Two-electron density-matrix bounds for AlH₂ with H1–Al–H2 at 180°, (5e, 6o)

The model geometry is C2v, with these bond lengths in Å: each Al–H 1.61. Angle: H1–Al–H2 118°. From there the angle H1–Al–H2 is set to 180°. H is the Coulomb Hamiltonian of 5 electrons in the 6 natural orbitals of a ²A₁ CASSCF/cc-pVDZ solution, with 5 inner orbitals (3 a₁, 1 b₁, 1 b₂) kept full. This finite model is defined by its integrals in double precision, and its lower bounds say nothing about the continuum.

Orbitals (C2v labels; main atomic weights):
1 (a₁): σ(Al–H); Al 3s 51%, H 1s 48%
2 (b₂): σ(Al–H); H 1s 55%, Al 3p 44%
3 (a₁): Al 3pπ
4 (a₁): σ*(Al–H); H 1s 50%, Al 3s 48%
5 (b₂): σ*(Al–H); Al 3p 55%, H 1s 44%
6 (b₁): Al 3pπ

The determinant Φ with occupations |221000⟩ and unpaired spins up lies at −242.9777 hartree. E is H's lowest doublet eigenvalue, in millihartree (mEh) from there, and −E will be called the correlation energy. How closely does each positivity condition bound E, and what does it forbid?

Energy bounds are rounded outwards (lower ones down, upper ones up). The gaps and percentages that follow come from the printed numbers, and are rounded down where marked ≥.

⟨H⟩ is linear in the one- and two-electron density matrices (the moments), so its minimum under conditions that every state obeys is a lower bound, here certified in interval arithmetic. The minimizing moments are called the optimum. With annihilators a, occupations n = a†a and their total N, ⟨B†B⟩ ≥ 0 for any linear combination B of monomials aa (D), a†a† (Q) or a†a (G). For aaa (T1) or a†aa (T2), the three-electron terms cancel in ⟨B†B + BB†⟩ ≥ 0. With S_z = S = 1/2, the sum rules are ⟨X(N↑ − 3)⟩ = ⟨X(N↓ − 2)⟩ = ⟨XS₊⟩ = 0 for X = 1 or a†a. They fix 3 ↑↑, 6 ↑↓ and 1 ↓↓ electron pairs, and 3, 12 and 6 hole pairs. The 314 distinct moments fill blocks of these sizes.
operators | A₁ | A₂ | B₁ | B₂
D, Q, ΔS_z = 0 | 14 | 4 | 6 | 12
D, Q, ΔS_z = ±1 | 4 | 2 | 3 | 6
G, ΔS_z = 0 | 28 | 8 | 12 | 24
G, ΔS_z = ±1 | 14 | 4 | 6 | 12
T1, ΔS_z = ±1/2 | 27 | 18 | 17 | 28
T1, ΔS_z = ±3/2 | 4 | 6 | 4 | 6
T2, ΔS_z = ±1/2 | 99 | 54 | 57 | 96
T2, ΔS_z = ±3/2 | 27 | 18 | 17 | 28

H couples Φ by V = 93 mEh to a function with occupations |201200⟩ that lies Δ = 792 above it, so those two alone reach about Δ/2 − √(V² + Δ²/4) = −11. Full CI (59 ²A₁ functions) gives a state Ψ with the leading weights |221000⟩ 0.951, |201200⟩ 0.015, |111110⟩ 0.012, |121100⟩ 0.010, |021200⟩ 0.0049, |021002⟩ 0.0023 and occupations 1.961, 1.954, 1.000, 0.062, 0.018, 0.006. Ψ proves E ≤ −41.4004 and is numerically exact, so a lower bound's gap to that is its own slack. Among cheaper upper bounds, CISD (27 functions) gives −40.57, CISDT (48 functions) gives −40.92 and CISDTQ (58 functions) gives −41.4003, with excitations counted by orbital occupations.

In the ladder, Pauli caps each spin orbital at one electron. An eigenvalue is the least value of a condition's mean square over B with coefficients of norm 1, and the last column has those below −10⁻⁵ of the next two conditions, at each optimum.
conditions | E ≥ | gap | gap over −E | seconds | eigenvalues
D | −1479 | 1437.5996 | 3472% | 0.06 | Q −1.5, G −3.8
D+Pauli | −905 | 863.5996 | 2086% | 0.06 | Q −0.99, G −2.5
DQ | −65.7 | 24.2996 | 59% | 0.08 | G −0.085, T1 −0.066
DG | −45.27 | 3.8696 | 9.3% | 0.1 | Q −0.010, T1 −0.013
DQG | −44.22 | 2.8196 | 6.8% | 0.2 | T1 −0.0085, T2 −0.013
DQG+T1 | −41.878 | 0.4776 | 1.2% | 0.3 | T2 −0.00084
DQG+T2 | −41.4203 | 0.0199 | 0.048% | 1.3 | T1 −0.00003
DQG+T1+T2 | −41.4140 | 0.0136 | 0.033% | 1.4 | –

D alone lets orbital 2 [σ(Al–H)] hold 2.45 electrons, and Pauli closes 40% of the D gap.

The D+Pauli optimum violates Q, for example on orbitals 1, 2 [σ(Al–H)]. Take B₁ = a†₂↑a†₂↓ and B₂ = a†₁↑a†₁↓.
rounded mean of | Ψ | D+Pauli
B₁†B₁ = (1−n₂↑)(1−n₂↓) = 1 − n₂↑ − n₂↓ + n₂↑n₂↓ | 0.017 | 0.477
B₂†B₂ = (1−n₁↑)(1−n₁↓) = 1 − n₁↑ − n₁↓ + n₁↑n₁↓ | 0.008 | 0.354
B₁†B₂ = a₂↓a₂↑a†₁↑a†₁↓ = a†₁↑a†₁↓a₂↓a₂↑ | 0.010 | −1.259
In the last column the cross term's size exceeds the Cauchy–Schwarz limit √(0.477×0.354) = 0.411. For B = B₁ + B₂, ⟨B†B⟩ = 0.477 + 0.354 − 2×1.259 = −1.687, against 0.045 in Ψ. In all, Q closes 97% of the D+Pauli gap. Imposing this 2×2 block alone gives E ≥ −750, or 18% of the gain from Q. All of Q on these 2 orbitals gives E ≥ −520, or 46% of that gain.

The DQ optimum violates G, for example on orbital 6 [Al 3pπ]. For B = a†₆↑a₆↓, B†B = (1−n₆↑)n₆↓ = n₆↓ − n₆↑n₆↓ has the rounded mean 0.000 in Ψ, but −0.021 in that optimum. In all, G closes 88% of the DQ gap. Imposing this inequality alone gives E ≥ −64.3, or 6.5% of the gain from G.

The DG optimum violates Q, for example on orbitals 1 [σ(Al–H)], 4 [σ*(Al–H)] and 6 [Al 3pπ]. Take B₁ = a†₆↑a†₆↓, B₂ = a†₄↑a†₄↓ and B₃ = a†₁↑a†₁↓.
rounded mean of | Ψ | DG
B₁†B₁ = (1−n₆↑)(1−n₆↓) = 1 − n₆↑ − n₆↓ + n₆↑n₆↓ | 0.9972 | 0.9905
B₂†B₂ = (1−n₄↑)(1−n₄↓) = 1 − n₄↑ − n₄↓ + n₄↑n₄↓ | 0.9577 | 0.9566
B₃†B₃ = (1−n₁↑)(1−n₁↓) = 1 − n₁↑ − n₁↓ + n₁↑n₁↓ | 0.0082 | 0.0112
B₁†B₂ = a₆↓a₆↑a†₄↑a†₄↓ = a†₄↑a†₄↓a₆↓a₆↑ | 0.0040 | 0.0086
B₁†B₃ = a₆↓a₆↑a†₁↑a†₁↓ = a†₁↑a†₁↓a₆↓a₆↑ | −0.0475 | −0.0892
B₂†B₃ = a₄↓a₄↑a†₁↑a†₁↓ = a†₁↑a†₁↓a₄↓a₄↑ | −0.0688 | −0.0691
For B = B₁ + B₂ + 11B₃, the last column gives ⟨B†B⟩ = 0.9905 + 0.9566 + 121×0.0112 + 2×0.0086 − 22×0.0892 − 22×0.0691 = −0.1631, against 0.3965 in Ψ. In all, Q closes 27% of the DG gap. Imposing this 3×3 block alone gives E ≥ −45.25, or 1.9% of the gain from Q. All of Q on these 3 orbitals gives E ≥ −45.24, or 2.9% of that gain.

The DQG optimum violates T1, for example on orbitals 1 [σ(Al–H)], 3 [Al 3pπ], 4 [σ*(Al–H)] and 6 [Al 3pπ]. Take B₁ = a₆↑a₄↑a₃↓ and B₂ = a₆↑a₃↑a₁↓ (braces are anticommutators).
rounded mean of | Ψ | DQG
{B₁†, B₁} = n₃↓n₄↑n₆↑ + (1−n₃↓)(1−n₄↑)(1−n₆↑) = 1 − n₃↓ − n₄↑ − n₆↑ + n₃↓n₄↑ + n₃↓n₆↑ + n₄↑n₆↑ | 0.962 | 0.965
{B₂†, B₂} = n₁↓n₃↑n₆↑ + (1−n₁↓)(1−n₃↑)(1−n₆↑) | 0.007 | 0.003
{B₁†, B₂} = [n₆↑ + (1−n₆↑)]a†₃↓a†₄↑a₃↑a₁↓ = a†₃↓a†₄↑a₃↑a₁↓ | 0.082 | 0.094
In the last column the cross term's size exceeds the Cauchy–Schwarz limit √(0.965×0.003) = 0.054. For B = B₁ − 7B₂, ⟨B†B + BB†⟩ = 0.965 + 49×0.003 − 14×0.094 = −0.204, against 0.157 in Ψ. In all, T1 closes 83% of the DQG gap. Imposing this 2×2 block alone gives E ≥ −43.90, or 14% of the gain from T1. All of T1 on these 4 orbitals gives E ≥ −43.58, or 27% of that gain.

The DQG optimum violates T2, for example on orbitals 1 [σ(Al–H)], 3 [Al 3pπ], 4 [σ*(Al–H)] and 6 [Al 3pπ]. Take B₁ = a†₁↓a₆↑a₃↓ and B₂ = a†₄↑a₆↑a₃↑.
rounded mean of | Ψ | DQG
{B₁†, B₁} = (1−n₁↓)n₃↓n₆↑ + n₁↓(1−n₃↓)(1−n₆↑) = n₁↓ − n₁↓n₃↓ − n₁↓n₆↑ + n₃↓n₆↑ | 0.975 | 0.981
{B₂†, B₂} = n₃↑(1−n₄↑)n₆↑ + (1−n₃↑)n₄↑(1−n₆↑) | 0.009 | 0.005
{B₁†, B₂} = [n₆↑ + (1−n₆↑)]a†₃↓a†₄↑a₃↑a₁↓ = a†₃↓a†₄↑a₃↑a₁↓ | 0.082 | 0.094
In the last column the cross term's size exceeds the Cauchy–Schwarz limit √(0.981×0.005) = 0.070. For B = B₁ − 8B₂, ⟨B†B + BB†⟩ = 0.981 + 64×0.005 − 16×0.094 = −0.203, against 0.239 in Ψ. In all, T2 closes 99.3% of the DQG gap. Imposing this 2×2 block alone gives E ≥ −44.16, or 2.1% of the gain from T2. All of T2 on these 4 orbitals gives E ≥ −43.126, or 39% of that gain.

The DQG+T1 optimum violates T2, for example on orbitals 3 [Al 3pπ] and 5 [σ*(Al–H)]. For B = a†₅↓a₃↓a₃↑, {B†, B} = n₃↑n₃↓(1−n₅↓) + (1−n₃↑)(1−n₃↓)n₅↓ = n₅↓ + n₃↑n₃↓ − n₃↑n₅↓ − n₃↓n₅↓ has the rounded mean 0.0000 in Ψ, but −0.0003 in that optimum. In all, T2 closes 97% of the DQG+T1 gap. Imposing this inequality alone gives E ≥ −41.875, or 0.6% of the gain from T2. All of T2 on these 2 orbitals gives E ≥ −41.875, or 0.6% of that gain.

The optima's moments, here and above, are uncertified. In this selection, n with no arrow counts both spins, and S is an orbital's spin.
rounded mean of | Ψ | DQG+T1+T2 | DQG+T1 | DQG | DQ
n₁ | 1.961 | 1.961 | 1.960 | 1.960 | 1.934
n₂ | 1.954 | 1.953 | 1.952 | 1.945 | 1.918
n₃ | 1.000 | 1.000 | 0.998 | 0.997 | 0.964
n₄ | 0.062 | 0.062 | 0.064 | 0.065 | 0.098
n₅ | 0.018 | 0.018 | 0.018 | 0.019 | 0.030
n₆ | 0.006 | 0.006 | 0.007 | 0.014 | 0.056
a†₄↑a†₄↓a₂↓a₂↑ | −0.119 | −0.119 | −0.119 | −0.127 | −0.189
a†₄↑a†₄↓a₁↓a₁↑ | −0.069 | −0.069 | −0.069 | −0.066 | −0.049
a†₆↑a†₆↓a₁↓a₁↑ | −0.048 | −0.048 | −0.050 | −0.077 | −0.165
S₄·S₅ | −0.009 | −0.009 | −0.008 | −0.008 | −0.001
S₁·S₂ | −0.009 | −0.009 | −0.008 | −0.004 | 0.011

So −41.4140 ≤ E ≤ −41.4004. CISD provably holds at least 40.57/44.22 ≥ 91.7% of the correlation energy by DQG, and 40.57/41.4140 ≥ 97.9% by DQG+T1+T2.